Counting the bound states of the well r²e^(−r) + 12e^(−4r)

In the continuum in three dimensions, H = −∇² + V(r) (ħ = 1, mass ½), with V(r) = −15(r²e^(−r) + 12e^(−4r)). For E = 0, −2 and −5, limit the number N(ℓ) of levels below E with angular momentum ℓ, and the total Σ(2ℓ + 1)N(ℓ).

Limits and their constants are rounded outwards to the digits shown (lower ones down, upper ones up), before being turned into whole counts. The tables' limits and the percentages come from the printed numbers.

In t = ln r, N(ℓ) counts the levels of −d²/dt² − q below −λ², where λ = ℓ + ½ and q = r²(E − V). At E = 0, q = 15r⁴e^(−r) + 180r²e^(−4r), which peaks at r ≈ 4.0. As q ≤ 70.34 ≤ 8.5², only ℓ ≤ 7 can count (Hardy). Each nodal interval needs its own share of ∫q₊^p dt, where q₊ = max(q, 0) (Bargmann for p = 1, otherwise Glaser–Martin–Grosse–Thirring):
∫q₊ dt = 405/4 = 101.25, times 1/2, gives N ≤ 50.63/λ
∫q₊² dt = 4518.6204375, times 3/16, gives N ≤ 847.3/λ³
∫q₊⁴ dt ≈ 1.5440×10⁷, times 945/8192, gives N ≤ 1782000/λ⁷
Solvable wells in t, with y ∝ r^b, give both limits. Morse's c + A(2y − y²) has ⌈(√A − √(λ² − c))/|b| − ½⌉ levels. Pöschl and Teller's c + Ay/(1 + y)² has ⌈(√(A + b²/4) − 2√(λ² − c))/b − ½⌉ levels. A negative count means none. Interval arithmetic proves:
(a) Aimed at ℓ = 5, y = (r/3.9)^(5/2) allows q ≥ −26.34 + 384y/(1 + y)², so N ≥ ⌈7.354 − 4√(λ² + 26.34)/5⌉.
(b) Aimed at ℓ = 0, y = (r/5.2)^(5/4) allows q ≥ −0.02 + 37(2y − y²), so N ≥ ⌈4.366 − 4√(λ² + 0.02)/5⌉.
(c) Aimed at ℓ = 5, y = (r/3.9)³ allows q ≤ 6.46 + 260y/(1 + y)², so N ≤ ⌈4.899 − 2√(λ² − 6.46)/3⌉ for λ² > 6.46.
(d) Aimed at ℓ = 0, y = (r/3.6)^(3/2) allows q ≤ 288y/(1 + y)², so N ≤ ⌈10.825 − 4λ/3⌉.
The table has the three integral limits that depend on λ, which are to be rounded down, and the lettered ones, which are to be rounded up. Then come the range that all the limits prove, and the true N from a validated node count.
ℓ | p=1 | p=2 | p=4 | (a) | (b) | (c) | (d) | proved | N
0 | 101.3 | 6780 | 229000000 | 3.22 | 3.95 | none | 10.16 | 4–11 | 6
1 | 33.8 | 252 | 105000 | 3.07 | 3.16 | none | 8.83 | 4–9 | 5
2 | 20.3 | 54.3 | 2920 | 2.78 | 2.36 | none | 7.50 | 3–8 | 4
3 | 14.5 | 19.8 | 277 | 2.38 | 1.56 | 3.30 | 6.16 | 3–4 | 3
4 | 11.3 | 9.30 | 47.7 | 1.89 | 0.76 | 2.43 | 4.83 | 2–3 | 3
5 | 9.21 | 5.10 | 11.8 | 1.33 | −0.04 | 1.65 | 3.50 | 2 | 2
6 | 7.79 | 3.09 | 3.64 | 0.72 | −0.84 | 0.92 | 2.16 | 1 | 1
7 | 6.76 | 2.01 | 1.34 | 0.08 | −1.64 | 0.20 | 0.83 | 1 | 1
The total, 139, is bracketed by 4 + 12 + 15 + 21 + 18 + 22 + 13 + 15 = 120 and 11 + 27 + 40 + 28 + 27 + 22 + 13 + 15 = 183. For ℓ ≤ 7, Bargmann alone allows 777, and all the integrals 588. Numerically, as λ rises from ½, N drops at λ ≈ 1.3127, 2.1830, 3.1679, 4.7081, 6.2334 and 7.6971. These have Σλ ≈ 25.3022 and Σλ³ ≈ 847.035, which are 50% and 99.97% of their Lieb–Thirring limits, 50.63 and 847.3.

At E = −2, q = −2r² + 15r⁴e^(−r) + 180r²e^(−4r), which peaks at r ≈ 3.3 and vanishes at 5.38. As q ≤ 43.85 ≤ 7.5², only ℓ ≤ 6 can count. The integrals are about 52.895, 1390.6 and 1823300, so N ≤ 26.45/λ, 260.8/λ³ and 210400/λ⁷.
(a) Aimed at ℓ = 4, y = r/3.3 allows q ≥ −77.39 + 120(2y − y²), so N ≥ ⌈10.454 − √(λ² + 77.39)⌉.
(b) Aimed at ℓ = 0, y = (r/3.6)² allows q ≥ −0.13 + 40(2y − y²), so N ≥ ⌈2.662 − √(λ² + 0.13)/2⌉.
(c) Aimed at ℓ = 4, y = (r/3.2)⁴ allows q ≤ 7.43 + 152y/(1 + y)², so N ≤ ⌈2.623 − √(λ² − 7.43)/2⌉ for λ² > 7.43.
(d) Aimed at ℓ = 0, y = r/5.4 allows q ≤ 53(2y − y²), so N ≤ ⌈6.781 − λ⌉.
ℓ | p=1 | p=2 | p=4 | (a) | (b) | (c) | (d) | proved | N
0 | 52.9 | 2090 | 27000000 | 1.64 | 2.35 | none | 6.29 | 3–7 | 4
1 | 17.7 | 77.3 | 12400 | 1.52 | 1.89 | none | 5.29 | 2–6 | 3
2 | 10.6 | 16.7 | 345 | 1.30 | 1.39 | none | 4.29 | 2–5 | 2
3 | 7.56 | 6.09 | 32.8 | 0.98 | 0.90 | 1.53 | 3.29 | 1–2 | 2
4 | 5.88 | 2.87 | 5.64 | 0.57 | 0.40 | 0.84 | 2.29 | 1 | 1
5 | 4.81 | 1.57 | 1.39 | 0.07 | −0.10 | 0.24 | 1.29 | 1 | 1
6 | 4.07 | 0.95 | 0.43 | −0.49 | −0.60 | −0.32 | 0.29 | 0 | 0
The total, 57, is bracketed by 3 + 6 + 10 + 7 + 9 + 11 = 46 and 7 + 18 + 25 + 14 + 9 + 11 = 84.

At E = −5, q = 5r²(−1 + 3r²e^(−r) + 36e^(−4r)), which peaks at r ≈ 2.7 and vanishes at 3.73. As q ≤ 17.19 ≤ 4.5², only ℓ ≤ 3 can count. The integrals are about 22.556, 200.30 and 34323, so N ≤ 11.28/λ, 37.56/λ³ and 3960/λ⁷.
(a) Aimed at ℓ = 2, y = (r/2.7)² allows q ≥ −4.72 + 21(2y − y²), so N ≥ ⌈1.791 − √(λ² + 4.72)/2⌉.
(b) Aimed at ℓ = 0, y = (r/2.7)^(5/2) allows q ≥ 16(2y − y²), so N ≥ ⌈1.100 − 2λ/5⌉.
(c) Aimed at ℓ = 2, y = (r/2.6)⁶ allows q ≤ 5.62 + 52y/(1 + y)², so N ≤ ⌈0.802 − √(λ² − 5.62)/3⌉ for λ² > 5.62.
(d) Aimed at ℓ = 0, y = r/2.3 allows q ≤ 19(2y − y²), so N ≤ ⌈3.859 − λ⌉.
ℓ | p=1 | p=2 | p=4 | (a) | (b) | (c) | (d) | proved | N
0 | 22.6 | 301 | 507000 | 0.67 | 0.90 | none | 3.36 | 1–4 | 3
1 | 7.52 | 11.2 | 232 | 0.47 | 0.50 | none | 2.36 | 1–3 | 2
2 | 4.52 | 2.41 | 6.49 | 0.13 | 0.10 | 0.54 | 1.36 | 1 | 1
3 | 3.23 | 0.88 | 0.62 | −0.27 | −0.30 | −0.05 | 0.36 | 0 | 0
The total, 14, is bracketed by 1 + 3 + 5 = 9 and 4 + 9 + 5 = 18.